Ground-state bootstrap of a Fermi–Pasta–Ulam–Tsingou chain with fixed ends

On the whole of ℝ², with ħ = 1, H = ½(p_x² + p_y²) + V and
  V = [x⁴ + (y − x)⁴ + y⁴].
Bound the ground energy E₀ on both sides.

Bounds, including derived ones, are rounded outwards (lower ones down, upper ones up). Widths and growth factors come from the printed numbers, and keep two significant digits.

Expanded, V = 2x⁴ − 4x³y + 6x²y² − 4xy³ + 2y⁴. The ground state is invariant under (x, y) → (−x, −y) and (x, y) → (y, x). The partial derivatives of V are
  V_x = 8x³ − 12x²y + 12xy² − 4y³
  V_y = −4x³ + 12x²y − 12xy² + 8y³
Stationarity, ⟨[H, O]⟩ = 0, gives
  O = xp_x: ⟨p_x²⟩ = 8⟨x⁴⟩ − 12⟨x³y⟩ + 12⟨x²y²⟩ − 4⟨xy³⟩
So E₀ = ⟨ε⟩, with ε = 6x⁴ − 12x³y + 18x²y² − 12xy³ + 6y⁴.

Every state has ⟨O†O⟩ ≥ 0, and the ground state also has ⟨O†[H, O]⟩ ≥ 0, as O cannot lower its energy. For O = ∂_x + W, with a polynomial W, these are ⟨P⟩ ≥ 0 and ⟨N⟩ ≥ 0, where
  P = xV_x + W² − W_x, N = ½V_xx − 2WV_x + 0.5|∇W|², and likewise in the other variables.

From below:
  O = ∂_x + 1.9x − 0.5y: P₁ = 8x⁴ − 12x³y + 12x²y² − 4xy³ + 3.61x² − 1.9xy + 0.25y² − 1.9
  O = ∂_y − 0.5x + 1.9y: P₂ = −4x³y + 12x²y² − 12xy³ + 8y⁴ + 0.25x² − 1.9xy + 3.61y² − 1.9
  ε − 0.5P₁ − 0.5P₂ = 2x⁴ − 4x³y + 6x²y² − 4xy³ + 2y⁴ − 1.93x² + 1.9xy − 1.93y² + 1.9
This equals 1.4 + vᵀGv, where the positive pivots of G's Gaussian elimination show that it is a sum of squares:
  v = (y², xy, x², 1), G = [2, −2, 1.95, −0.965; −2, 2.1, −2, 0.95; 1.95, −2, 2, −0.965; −0.965, 0.95, −0.965, 0.5], pivots ≈ 2.0, 0.10, 0.074, 0.019
Hence E₀ ≥ 1.4.

From above:
  O = ∂_x + 3.3x − 0.4y: N₃ = −52.8x⁴ + 85.6x³y − 88.8x²y² + 36xy³ − 3.2y⁴ + 12x² − 12xy + 6y² + 5.525
  O = ∂_y − 0.4x + 3.3y: N₄ = −3.2x⁴ + 36x³y − 88.8x²y² + 85.6xy³ − 52.8y⁴ + 6x² − 12xy + 12y² + 5.525
  −ε − 0.15N₃ − 0.15N₄ = 2.4x⁴ − 6.24x³y + 8.64x²y² − 6.24xy³ + 2.4y⁴ − 2.7x² + 3.6xy − 2.7y² − 1.6575
This equals −2.52 + vᵀGv:
  v = (y², xy, x², 1), G = [2.4, −3.12, 2.15, −1.35; −3.12, 4.34, −3.12, 1.8; 2.15, −3.12, 2.4, −1.35; −1.35, 1.8, −1.35, 0.8625], pivots ≈ 2.4, 0.28, 0.10, 0.018
Hence E₀ ≤ 2.52.

Give weight 1 to x and y and weight 2 to each momentum. Both conditions, for all O up to a total weight, and stationarity, for products of two such O, form a semidefinite program in the moments. Its least and greatest ⟨H⟩ bound E₀, and its duals are checked exactly. The width between the bounds is relative to the zero-point energy, E₀ − min V ≈ 1.79.

constraints | free moments | lower | upper | width | seconds
⟨V⟩ with position moments only | 5 | 0 | none | — | 0.02
weight 2, without ⟨O†[H, O]⟩ ≥ 0 | 5 | 1.43 | none | — | 0.02
weight 2 (8 operators) | 5 | 1.43 | 2.35 | 0.51 | 0.05
weight 3 (16 operators) | 10 | 1.7906 | 1.828 | 0.021 | 0.05
weight 4 (30 operators) | 16 | 1.7938658 | 1.79419 | 1.8×10⁻⁴ | 0.09
weight 5 (50 operators) | 25 | 1.79387305 | 1.79387353 | 2.7×10⁻⁷ | 0.2

Trial states give E₀ ≤ 1.95 (Hartree product) and E₀ ≤ 1.79387308 (44 oscillator states a variable). The bootstrap's upper bound passes the first at weight 3.

With constraints left out at weight 4, each bound's distance from the opposite end of the best interval, [1.79387305, 1.79387308], grows by the factor in brackets:

restriction | lower | upper
momenta appear in no product | 1.783 (×1500) | 2.34 (×1700)
no product of two momenta | 1.79375 (×17) | 1.79427 (×1.3)
no O above weight 2 mixes variables | 1.771 (×3100) | 1.847 (×170)
⟨O†[H, O]⟩ ≥ 0 only to weight 3, stationarity kept | 1.7906 (×450) | 1.828 (×110)
⟨O†O⟩ only to weight 3 | 1.7925 (×190) | 1.8032 (×29)

The same constraints bound other means. The further columns are uncertified.

mean of | certified at weight 4 | a loose optimum at weight 2, without ⟨O†[H, O]⟩ ≥ 0 | Hartree product state
x² | [0.23615, 0.23629] | 0.2821 | 0.19
xy | [0.07419, 0.07429] | 0.076 | 0 within 10⁻⁴
x⁴ | [0.15499, 0.15506] | 0.1336 | 0.11
p_x² | [1.19591, 1.19613] | 0.95 | 1.30

The loose optimum has ⟨x⁴⟩/⟨x²⟩² = 1.68, while the true ratio is in [2.775, 2.781]. The covariance of x and y is in [0.07419, 0.07429], so they are correlated. O = x + y − 0.06x³ − 0.05x²y − 0.05xy² − 0.06y³ has zero mean, ⟨O[H, O]⟩ ≤ 0.886 and ⟨O²⟩ ≥ 0.5523, so E₁ − E₀ ≤ 1.605 (diagonalization gives 1.603).